Casimir bounds for Cr₈Cu as a ring of 9

Sites 1…8 are Cr³⁺ (s = 3/2); site 9 is Cu²⁺ (s = 1/2). H = Σ J Sᵢ·Sⱼ over 9 bonds (model values, cm⁻¹):
J = 20 on 1–9, 8–9
J = 12 on 1–2, 2–3, 3–4, 4–5, 5–6, 6–7, 7–8
Bound E₀, the lowest of its 131,072 energies, by splitting H into solvable pieces.

Bounds are rounded outwards (lower ones down, upper ones up). Gaps, the slack and its shares come from the printed numbers.

If H is a sum of pieces, E₀ is at least the sum of their lowest eigenvalues. S(A) sums the spins on the sites A, so S(A)² = Σ s(s+1) + 2Σ Sᵢ·Sⱼ. Two such spins of sizes a and b, coupled to c (written a ⊗ b → c), have S(A)·S(B) = [c(c+1) − a(a+1) − b(b+1)]/2. Images are under (1 8)(2 7)(3 6)(4 5).

Minimizing each bond, E₀ ≥ −7×12×(3/2)×(3/2 + 1) − 2×20×(1/2)×(3/2 + 1) = −365. That would need S₂·S(1,3) = −2×3.75 = −7.5, below its minimum −6.

A star is a site with some of its neighbours. A linear program shares the couplings among stars:
  6 S₁·S(2,9) ≥ −6×(3/2)×(2 + 1) = −27; likewise S₈·S(7,9)
  6 S₂·S(1,3) ≥ −6×(3/2)×(3 + 1) = −36; likewise S₇·S(6,8)
  6 S₃·S(2,4) ≥ −6×(3/2)×(3 + 1) = −36; likewise S₆·S(5,7)
  6 S₄·S(3,5) ≥ −6×(3/2)×(3 + 1) = −36; likewise S₅·S(4,6)
  14 S₉·S(1,8) ≥ −14×(1/2)×(3 + 1) = −28
Pairs in several pieces get their full J: 2×6 = 12 on 1–2, 2–3, 3–4, 4–5; 14 + 6 = 20 on 1–9 (and pairs equivalent by symmetry). So E₀ ≥ −2×27 − 2×36 − 2×36 − 2×36 − 28 = −298.

S(A)², S(B)² and S(A)·S(B) commute, so mixed pieces are solvable too, bonded or not:
  −1.7 S₁·S(3,8) + 0.65 S(3,8)² is least at 3/2 ⊗ 1 → 5/2: −1.7×1.5 + 0.65×2 = −1.25 [2 images]
  −1.3 S₁·S(5,6) + 3 S(5,6)² is least at 3/2 ⊗ 0 → 3/2: −1.3×0 + 3×0 = 0 [2 images]
  12 S₂·S(1,3) + 2.15 S(1,3)² is least at 3/2 ⊗ 3 → 3/2: 12×(−6) + 2.15×12 = −46.2 [2 images]
  −2.6 S₃·S(1,5) + 0.65 S(1,5)² is least at 3/2 ⊗ 3 → 9/2: −2.6×4.5 + 0.65×12 = −3.9 [2 images]
  6 S₄·S(3,5) + 1.3 S(3,5)² is least at 3/2 ⊗ 3 → 3/2: 6×(−6) + 1.3×12 = −20.4 [2 images]
  20 S₉·S(1,8) + 1.7 S(1,8)² is least at 1/2 ⊗ 2 → 3/2: 20×(−1.5) + 1.7×6 = −19.8
Pairs in several pieces get their full J: 4.3 − 1.7 − 2.6 = 0 on 1–3; 1.3 − 1.3 = 0 on 1–5, 1–6; 3.4 − 2×1.7 = 0 on 1–8; 2×6 = 12 on 3–4, 4–5; 2.6 − 2.6 = 0 on 3–5 (and pairs equivalent by symmetry). Subtract the squares' s(s+1) terms, 34.4×3.75 = 129. So E₀ ≥ −2×1.25 − 2×46.2 − 2×3.9 − 2×20.4 − 19.8 − 129 = −292.3.

Any state's mean energy bounds E₀ from above. A collinear state with 2, 4, 6, 8 down frustrates 1–9 and gives −7×27 − 15 + 15 = −189. In a coupled state Sᵢ acts as gᵢS(A) (projection theorem), with g = 1 at first. Joining A to B adds the energy K times the product S(A)·S(B), where K = Σ J gᵢgⱼ over the bonds between them:
  Align S(6,8) to 3: g = 1/2.
  S₁ with S₉, 3/2 ⊗ 1/2 → 1: product (2 − 3.75 − 0.75)/2 = −1.25, K = 20, energy −25; g scales by (3.75 − 1.25)/2 = 5/4 and −1/4.
  S(1,9) with S₂, 1 ⊗ 3/2 → 1/2: product (0.75 − 2 − 3.75)/2 = −2.5, K = 12×(5/4) = 15, energy −37.5; g scales by (2 − 2.5)/0.75 = −2/3 and 5/3.
  S(6,8) with S₇, 3 ⊗ 3/2 → 3/2: product (3.75 − 12 − 3.75)/2 = −6, K = 2×12×(1/2) = 12, energy −72; g scales by (12 − 6)/3.75 = 8/5 and −3/5.
  S(1,2,9) with S₃, 1/2 ⊗ 3/2 → 1: product (2 − 0.75 − 3.75)/2 = −1.25, K = 12×(5/3) = 20, energy −25; g scales by (0.75 − 1.25)/2 = −1/4 and 5/4.
  S₄ with S(6,7,8), 3/2 ⊗ 3/2 → 3: product (12 − 3.75 − 3.75)/2 = 2.25, K = 0, energy 0; g scales by 1/2 and 1/2.
  S(1,2,3,9) with S₅, 1 ⊗ 3/2 → 5/2: product (8.75 − 2 − 3.75)/2 = 1.5, K = 0, energy 0; g scales by (2 + 1.5)/8.75 = 2/5 and 3/5.
  S(1,2,3,5,9) with S(4,6,7,8), 5/2 ⊗ 3 → 1/2: product (0.75 − 8.75 − 12)/2 = −10, K = 12×(1/2)×(1/2) + 12×(1/2)×(3/5) + 12×(2/5)×(3/5) + 20×(−1/60)×(2/5) = 701/75, energy −1402/15.
So E₀ ≤ −2×25 − 37.5 − 72 − 1402/15 = −7589/30, with S = 1/2.

method | certified E₀ | relative gap to −272.22
9 bonds | ≥ −365.00 | 34%
+ 9 stars | ≥ −298.00 | 9.5%
11 pieces as above | ≥ −292.30 | 7.4%
best mixed pieces found (0.8 s) | ≥ −287.67 | 5.7%
SDP, ⟨O†O⟩ ≥ 0 for O linear in the spins (20 moments, <0.1 s) | ≥ −359.40 | 32%
SDP, O quadratic (346 moments, 0.5 s) | ≥ −275.34 | 1.1%
collinear | ≤ −189.00 | 31%
coupled | ≤ −252.96 | 7.1%
matrix-product state (77 multiplets kept, S = 1/2, 1 s) | ≤ −272.22 | 0

Uncertified ⟨Sᵢ·Sⱼ⟩, averaged over images, in the matrix-product state (coupled state in brackets): −3.06 (−3.06) on 1–2, −0.86 (−0.59) on 1–9, −2.59 (−2.54) on 2–3, −2.95 (−2.45) on 3–4, −2.61 (−3.00) on 4–5. The last split's slack, −272.22 + 292.3 = 20.08, divides among its pieces by how far their means in that state (from unrounded correlations) exceed their minima:
piece | mean | minimum | share with images
−1.3 S₁·S(5,6) + 3 S(5,6)² | 4.4 | 0 | 44%
12 S₂·S(1,3) + 2.15 S(1,3)² | −44.34 | −46.2 | 19%
−1.7 S₁·S(3,8) + 0.65 S(3,8)² | 0.16 | −1.25 | 14%
6 S₄·S(3,5) + 1.3 S(3,5)² | −19.3 | −20.4 | 11%
−2.6 S₃·S(1,5) + 0.65 S(1,5)² | −3.07 | −3.9 | 8%
20 S₉·S(1,8) + 1.7 S(1,8)² | −18.93 | −19.8 | 4%